Completing the square for H₈⁷⁺ as a bicapped trigonal antiprism

Nuclei 1–3 (charge 1) are at height z = 0.32, 0.48 from the z axis, at azimuths 0°, 120° and 240°; nuclei 4–6 (charge 1) are at height z = −0.32, 0.48 from the z axis, at azimuths 60°, 180° and 300°; nucleus 7 (charge 1) is at (0,0,0.96); nucleus 8 (charge 1) is at (0,0,−0.96). They are held fixed. An electron in ℝ³, at distances r₁, …, r₈ from them, has H = −½Δ − 1/r₁ − … − 1/r₈ in atomic units. We bound its ground energy E from below by an inequality that holds point by point.

Bounds are rounded outwards (lower ones down, upper ones up), and the proved floor on W also leaves a small margin. Gaps, and the percentages of them closed, come from the printed numbers.

For any real vector field F, ‖∇ψ + Fψ‖² ≥ 0 shows that E is at least the infimum of W = V + ½div F − ½|F|², V being H's potential. With unit vectors uᵢ pointing away from the nuclei, div uᵢ = 2/rᵢ. So F = u₁ + u₂ + u₃ + u₄ + u₅ + u₆ + u₇ + u₈ cancels V exactly, but reaches |F| = 8 far away and proves only E ≥ −32.

The point group D₃d makes the sites within {1–6} and {7,8} equivalent. The distances are
site | to 1 | to 2 | to 3 | to 4 | to 5 | to 6 | to 7 | to 8
1 | 0 | 0.831 | 0.831 | 0.8 | 1.15 | 0.8 | 0.8 | 1.37
7 | 0.8 | 0.8 | 0.8 | 1.37 | 1.37 | 1.37 | 0 | 1.92

Keep those cusps but let F = Σ fᵢuᵢ weaken with tᵢ = rᵢ/(rᵢ + 0.8). Then V + ½div F = Σ [(fᵢ − Zᵢ)/rᵢ + ½uᵢ·∇fᵢ], Zᵢ being the charges. Tuning the coefficients, and then searching among round ones nearby, gives
f₁ = 1 − 2.1t₁ − 1.9t₁² + 1.3t₁(t₂+t₃) + 0.5t₁(t₄+t₆) − 0.2t₁t₅ + 0.7t₁t₇ + 0.7t₁t₈,
f₇ = 1 − 0.7t₇ − 1.9t₇² − 0.8t₇(t₁+t₂+t₃) + 0.1t₇(t₄+t₅+t₆) + 0.4t₇t₈,
and the others by symmetry. Far away every t is 1, so Σ fᵢ = 6×1.8 + 2×(−3.3) = 4.2 and W = −8.82. At some nearer points, in floating point, with W from the two rounded columns before it:
point | all tᵢ | all fᵢ | V + ½div F | ½F² | W
centroid | 0.42 0.42 0.42 0.42 0.42 0.42 0.55 0.55 | 0.70 0.70 0.70 0.70 0.70 0.70 −0.31 −0.31 | −8.928 | 0.000 | −8.928
midway 1–4 | 0.33 0.47 0.54 0.33 0.54 0.47 0.57 0.57 | 0.89 0.66 0.55 0.89 0.55 0.66 −0.41 −0.41 | −7.488 | 1.023 | −8.511
midway 1–7 | 0.33 0.47 0.47 0.57 0.60 0.57 0.33 0.67 | 0.88 0.63 0.63 0.63 0.60 0.63 0.36 −1.07 | −7.220 | 1.506 | −8.726
midway 1–2 | 0.34 0.34 0.47 0.46 0.53 0.53 0.46 0.62 | 0.81 0.81 0.57 0.73 0.62 0.62 0.03 −0.73 | −8.107 | 0.682 | −8.789
midway 1–8 | 0.46 0.53 0.53 0.34 0.47 0.34 0.62 0.46 | 0.73 0.62 0.62 0.81 0.57 0.81 −0.73 0.03 | −8.107 | 0.682 | −8.789
At a nucleus W stays finite, but can depend on the direction of approach: −7.74 ± 0.74 at 1 and −8.71 ± 0.07 at 7. The lowest value that a search finds is −8.929, at the distances 0.49, 0.49, 0.48, 0.74, 0.74, 0.74, 0.72, 1.2 from the nuclei. Points prove nothing between them, so interval arithmetic covers space, up to symmetry, with about 50000 boxes, and proves W ≥ −8.94 in all of them and beyond. Hence E ≥ −8.94.

W is concave in the coefficients, so tuning them is a convex problem. The proved floors below come from unrounded coefficients, tuned with a penalty on their size and a margin far away to spare boxes; the last column is the optimum without those, on sample points and uncertified. If ten million boxes give no proof, the penalty is raised, and the table counts only the last try. Gaps are measured from the top of −8.6438 ≤ E ≤ −8.6425, which 17 Sturmian shells give in 2.0 s.
terms in fᵢ | coefficients | E ≥ | gap/(−E) | boxes | time | optimum
tᵢ | 2 | −11.8 | 37% | 1000 | 0.3 s | −11.7
up to tᵢ² | 4 | −10.9 | 26% | 8000 | 0.3 s | −10.8
up to tᵢ⁴ | 8 | −9.43 | 9.1% | 60000 | 0.5 s | −9.34
up to tᵢ², tᵢtⱼ | 12 | −8.79 | 1.7% | 2000000 | 11 s | −8.76
up to tᵢ³, tᵢtⱼ | 14 | −8.715 | 0.84% | 2000000 | 13 s | −8.699
up to tᵢ⁴, tᵢtⱼ, tᵢ²tⱼ, tᵢtⱼ² | 32 | −8.667 | 0.28% | 3000000 | 26 s | −8.650

From the optimum −10.8, two more powers of tᵢ close 68% of the gap, and the products tᵢtⱼ instead close 95%. Leaving out one product and its symmetric partners lowers the optimum −8.76 to −8.87 for t₁t₄ (0.8 apart), −8.87 for t₁t₇ (0.8 apart) and −8.84 for t₁t₈ (1.37 apart), but widens the fourth row's optimal gap by under a fifth for t₁t₂ (0.831 apart), t₁t₅ (1.15 apart) or t₇t₈ (1.92 apart).